The scattering length of the finite-range potential 1/r + 1 in the s wave, bounded by its Born series

In the continuum in three dimensions, H = −∇² + g v(r) (ħ = 1, mass ½), with v(r) = 1/r + 1 for r < 1 and v = 0 beyond. At zero energy and ℓ = 0 the radial function R approaches 1 − a/r. How tightly do N Born terms confine a at g = 6 and g = −0.73, and what changes with ℓ = 1?

Bounds are rounded outwards (lower ones down, upper ones up), as is the limit on the eigenvalues x, but coefficients in formulas go to the nearest. Percentages, except shares of μ, come from the printed numbers.

Expand R = Σ(−g)ⁿfₙ from the free solution f₀ = 1. Later orders are bounded and solve −fₙ₊₁″ − 2fₙ₊₁′/r = v fₙ with fₙ₊₁′(1) = −fₙ₊₁(1). Then a = m₀g − m₁g² + m₂g³ − …, with mₙ = fₙ₊₁(1).

v f₀ = 1/r + 1
f₁ = 3/2 − r/2 − r²/6
m₀ = 5/6 ≈ 0.8333333
v f₁ = 3/(2r) + 1 − 2r/3 − r²/6
f₂ = 125/72 − 3r/4 − r²/6 + r³/18 + r⁴/120
m₁ = 53/60 ≈ 0.8833333
v f₂ = 125/(72r) + 71/72 − 11r/12 − r²/9 + 23r³/360 + r⁴/120
f₃ = 191/100 − 125r/144 − 71r²/432 + 11r³/144 + r⁴/180 − 23r⁵/10800 − r⁶/5040
m₂ = 14473/15120 ≈ 0.9572090
v f₃ = 191/(100r) + 3751/3600 − 223r/216 − 19r²/216 + 59r³/720 + 37r⁴/10800 − 11r⁵/4725 − r⁶/5040
f₄ = 8812019/4233600 − 191r/200 − 3751r²/21600 + 223r³/2592 + 19r⁴/4320 − 59r⁵/21600 − 37r⁶/453600 + 11r⁷/264600 + r⁸/362880
m₃ = 9439/9072 ≈ 1.040454
m₄ ≈ 1.131476, m₅ ≈ 1.230555, m₆ ≈ 1.338327

These are moments of a positive measure μ on the eigenvalues x of the Birman–Schwinger kernel K = √v (−∇²)⁻¹ √v, and a = ∫ g dμ/(1 + gx). Here Tr K = 3/2 = 1.5 and Tr K² = 11/9 ≈ 1.2222, which exceeds each x², so 0 < x < 1/0.9. For g > −0.9, Jensen's inequality for dμ shows that (5g/6)/(1 + 53g/50) is below a for repulsion and above it for attraction. For x dμ it gives a ≤ 5g/6 − (53g²/60)/(1 + 14473g/13356). For (1 − 0.9x)dμ, whose mean is (m₁ − 0.9m₂)/(m₀ − 0.9m₁) = 367/644, it gives a ≥ (3703g/47055)/(1 + 367g/644) + (23673g/31370)/(1 + 10g/9). With m₀m₂ − m₁² = 7891/453600, m₀m₃ − m₁m₂ = 58543/2721600 and m₁m₃ − m₂² = 644411/228614400, the two-point Gauss rule sharpens the first formula to (5g/6 + 104453g²/710190)/(1 + 58543g/47346 + 0.162032g²). Decimals are shown rounded, while these formulas, the Born sums and the bounds use unrounded ones. The tables use such rules for N moments, fixing nodes at the ends of the range as needed (Radau, Lobatto), and gaps are relative to a as found by direct integration.

At g = 6 the series diverges, its radius being below m₀/m₁ ≈ 0.9434:
N | Born sum | lower | upper | gap
1 | 5.000 | 0.652 | 5.00 | 601%
2 | −26.80 | 0.679 | 0.853 | 24%
3 | 180.0 | 0.697 | 0.762 | 9.0%
4 | −1168 | 0.7223 | 0.751 | 4.0%
5 | 7630 | 0.7226 | 0.72453 | 0.27%
6 | −49780 | 0.723991 | 0.72443 | 0.061%
7 | 324900 | 0.723995 | 0.7240215 | 0.0037%
Direct integration (uncertified) gives 0.7240175, so the upper bound has 94% of the slack at N = 4. The hard sphere's a ≤ 1 beats the upper bound up to N = 1.

At g = −0.73 the sector has no bound state, since 0.73 < 0.9:
N | Born sum | lower | upper | gap
1 | −0.6083 | −3.23 | −0.60 | 91%
2 | −1.079 | −3.11 | −2.68 | 15%
3 | −1.451 | −3.02 | −2.861 | 5.5%
4 | −1.747 | −2.937 | −2.88479 | 1.8%
5 | −1.981 | −2.8868 | −2.885167 | 0.057%
6 | −2.168 | −2.885252 | −2.88518437 | 0.0023%
Direct integration (uncertified) gives −2.88518455, so the four-term sum misses by 39% and the Gauss rule by 0.014%.

With ℓ = 1, R approaches r − a/r², R/r = Σ(−g)ⁿfₙ, f₀ = 1 and −fₙ₊₁″ − 4fₙ₊₁′/r = v fₙ with fₙ₊₁′(1) = −3fₙ₊₁(1):
v f₀ = 1/r + 1
f₁ = 1/2 − r/4 − r²/10
m₀ = 3/20 = 0.15
v f₁ = 1/(2r) + 1/4 − 7r/20 − r²/10
f₂ = 29/180 − r/8 − r²/40 + 7r³/360 + r⁴/280
m₁ = 43/1260 ≈ 0.03412698
v f₂ = 29/(180r) + 13/360 − 3r/20 − r²/180 + 29r³/1260 + r⁴/280
f₃ = 1117/25200 − 29r/720 − 13r²/3600 + r³/120 + r⁴/5040 − 29r⁵/50400 − r⁶/15120
m₂ = 1259/151200 ≈ 0.008326720
v f₃ = 1117/(25200r) + 17/4200 − 79r/1800 + 17r²/3600 + 43r³/5040 − 19r⁴/50400 − 97r⁵/151200 − r⁶/15120
f₄ = 48607/4233600 − 1117r/100800 − 17r²/42000 + 79r³/32400 − 17r⁴/100800 − 43r⁵/201600 + 19r⁶/2721600 + 97r⁷/10584000 + r⁸/1330560
m₃ = 619217/299376000 ≈ 0.002068359
Now Tr K = 1/2 = 0.5 and Tr K² = 13/180 ≈ 0.072222, so 0 < x < 1/3.7. For g > −3.7, 0.0491675g/(1 + 5017g/35880) + 0.100833g/(1 + 10g/37) ≤ a ≤ 3g/20 − (43g²/1260)/(1 + 1259g/5160). At g = 6 that is 0.3911 ≤ a ≤ 0.4014, around the integrated 0.39594, a gap of 2.6% instead of 9.0%. The Gauss rule (3g/20 + 0.0122616g²)/(1 + 0.309257g + 0.0148487g²) gives a ≥ 0.39568. Numerically, the largest x is 1/3.995 instead of 1/0.9195, and its share of μ 88% instead of 97%.